Four bosons in a triple well, in one dimension

Four bosons (ħ = m = 1) move in the continuum on the whole line, in the potential v(x) = −5 exp(−(x + 2.5)²) − 5 exp(−x²) − 5.5 exp(−(x − 2.5)²). They have the Rydberg-dressed repulsion w(r) = 0.5/[1 + (r/2)⁶]. E is the lowest level, and E′ the second level.

Bounds, including those on v and orbital energies, are rounded outwards (lower ones down, upper ones up). Gaps come from the printed numbers.

Cutting the line at ±6 with Neumann conditions can only lower E, and v ≥ −0.001 outside. With one, two, three or four particles out there, their repulsion dropped and the rest bounded as below, the energy is at least −11.416 − 0.001 = −11.417, −7.824 − 2 × 0.001 = −7.826, −4.100 − 3 × 0.001 = −4.103 or −4 × 0.001 = −0.004. So a lower bound for |x| < 6 holds on the whole line, up to −11.417.

Inside the cuts, orbitals 1 to 3 have energies of at least −4.100, −3.770, −3.612. Dropping w gives E ≥ −4 × 4.100 = −16.400.

A preliminary trial state gives E ≤ −14.74. Bazley's inequality w ≥ P[P(w + c)⁻¹P]⁻¹P − c holds for any projection P and shift c > 0. If P keeps the orbital products with energy under the cutoff −14.74 + 6c, all others stay at or above −14.74, and a finite matrix gives the bound. Projected singly, the pairs in the orbitals (1,1,1,1), even or odd under exchange, would trade means for harmonic means:
pair | number | ⟨w⟩ | 1/⟨1/(w + 0.2)⟩ − 0.2
(1,1) even | 6 | 0.472 | 0.446
First order is about −16.400 + 6 × 0.472 ≈ −13.568. The cutoff −13.54 keeps 20 states and gives −14.786. The best trial state's main configurations in the first eight orbitals have these uncertified weights.
orbitals | energy | in that matrix's lowest state | in the best trial state
(1,1,2,2) | −2 × 4.100 − 2 × 3.770 = −15.740 | 0.4456 | 0.4353
(1,1,1,2) | −3 × 4.100 − 3.770 = −16.070 | 0.1992 | 0.2045
(1,1,2,3) | −2 × 4.100 − 3.770 − 3.612 = −15.582 | 0.1515 | 0.1689
(1,1,1,3) | −3 × 4.100 − 3.612 = −15.912 | 0.1304 | 0.1422
(1,1,3,3) | −2 × 4.100 − 2 × 3.612 = −15.424 | 0.0498 | 0.0248
(1,2,2,2) | −4.100 − 3 × 3.770 = −15.410 | 0.0119 | 0.0128
(1,1,1,1) | −4 × 4.100 = −16.400 | 0.0041 | 0.0039
all others | – | 0.0075 | 0.0076

Rayleigh–Ritz with walls at ±6 gives upper bounds, and gaps are relative to w's effect, 1.66.
c | cutoff | Neumann states | lower | upper | gap | time
0.2 | −13.54 | 20 | −14.786 | −14.736 | 3.0% | 30 ms
0.5 | −11.74 | 55 | −14.7501 | −14.7426 | 0.45% | 50 ms
1 | −8.74 | 197 | −14.7445 | −14.7433 | 0.072% | 60 ms
2 | −2.74 | 1045 | −14.74361 | −14.74348 | 0.0078% | 0.45 s
So −14.74361 ≤ E ≤ −14.74348. Removing particles in turn leaves three particles in [−11.41513, −11.41511], costing 3.32835 to 3.32850, then two particles in [−7.82308, −7.82307], costing 3.59203 to 3.59206, then one particle in [−4.09928, −4.09927], costing 3.72379 to 3.72381.

The same method encloses the other states.
state | bound without w (inside the cuts) | main orbitals and weight | lower | upper | minus E
second level | −16.070 | (1,1,2,3), 32% | −14.520399 | −14.520360 | [0.223081, 0.223250]
third level | −15.912 | (1,1,3,3), 44% | −14.382195 | −14.382125 | [0.361285, 0.361485]

Other repulsions give:
w | E | E′ − E
0.05/[1 + (r/2)⁶] | [−16.11813, −16.11811] | [0.22974, 0.22978]
0.125/[1 + (r/2)⁶] | [−15.73606, −15.73603] | [0.11273, 0.11278]
0.25/[1 + (r/2)⁶] | [−15.32022, −15.32015] | [0.16928, 0.16942]
0.75/[1 + (r/2)⁶] | [−14.24323, −14.24276] | [0.25296, 0.25373]